Proving the ground-state spin of a seven-site cluster with 11 bonds as the repulsion varies

The seven sites have one orbital each, and the 11 bonds are 1–2–3–4, 6–7, 1–4, 1–5, 2–4, 2–5, 3–5, 3–6 and 3–7. The Hamiltonian is H = −Σ tᵢⱼhᵢⱼ + U Σ nᵢ↑nᵢ↓, where hᵢⱼ = Σσ (c†ᵢσ cⱼσ + h.c.) hops along a bond. The hopping tᵢⱼ is −0.5 on 1–4 and 1–5, and −1 on the other bonds.

E(S) is the finite model's lowest energy with eight electrons and total spin S. Which spin is lowest at each point of 0.25 ≤ U ≤ 1.5?

Lower bounds are rounded down, intervals where the spin is proved are rounded inwards, and those that contain a crossing outwards. Percentages come from the printed intervals.

The one-electron levels are −1.913, −1.442, −1, −0.275, 0, 1.457 and 3.172, so eight free electrons close a shell below a gap of 0.275. Values on a grid prove nothing in between, but each E is a minimum of functions linear in U, and so is concave. It therefore lies above the chord through any two lower bounds, between their points, and below the straight line ⟨H(U)⟩ of any one trial state, whose slope is that state's number of doubly occupied sites. The lower bounds below come from verified Cholesky factorizations (the numbers of multiplets are 490 for S = 0 and 588 for S = 1; 0.9 s in all), and the lines from the lowest state at each point, rounded upwards.

U | E(0) ≥ | line above E(0) | E(1) ≥ | line above E(1) | other spins ≥
0.25 | −8.6484 | −9.2512 + 2.4116U | −8.4786 | −8.9785 + 1.9998U | −6.1301
0.677 | −7.6409 | −9.2023 + 2.3066U | −7.6409 | −8.9436 + 1.9244U | −5.4645
0.7 | −7.5879 | −9.1983 + 2.3007U | −7.5967 | −8.9408 + 1.9204U | −5.4291
1 | −6.9658 | −8.8652 + 1.8995U | −7.0284 | −8.8967 + 1.8684U | −4.9718
1.5 | −6.0424 | −8.7369 + 1.7965U | −6.1153 | −8.7923 + 1.7848U | −4.2270

The lines above E(1) from U = 1 and 1.5 meet at U ≈ 1.2488, at a height of −6.5634. The nearest rival chord, under E(0), is at −6.5063 there and clears both ends too, so S = 1 on that whole interval. Between U = 0.25 and 0.677, the chord under E(1) minus the line −9.2512 + 2.4116U above E(0) goes from 0.1697 to −0.0223532, which gives S = 0 from 0.25 up to 0.627. The points were chosen one at a time, each near the middle of a long stretch that was still open. Using every interval's chords and the lines from its two ends, they decide this much:

point added | proved | share of the range left open
0.25 and 1.5 | S = 0 on (0.25, 0.57); S = 1 on (1.26, 1.5) | 55%
1 | S = 0 on (0.25, 0.6); S = 1 on (0.84, 1.5) | 19%
0.7 | S = 0 on (0.25, 0.6739); S = 1 on (0.6803, 1.5) | 0.51%
0.677 | S = 0 on (0.25, 0.6765); S = 1 on (0.6774, 1.5) | 0.072%

The singlet and the triplet cross somewhere in 0.6765 ≤ U ≤ 0.6774. At U = 0.677 their lines' slopes are 2.3066 and 1.9244, so raising U favours the triplet.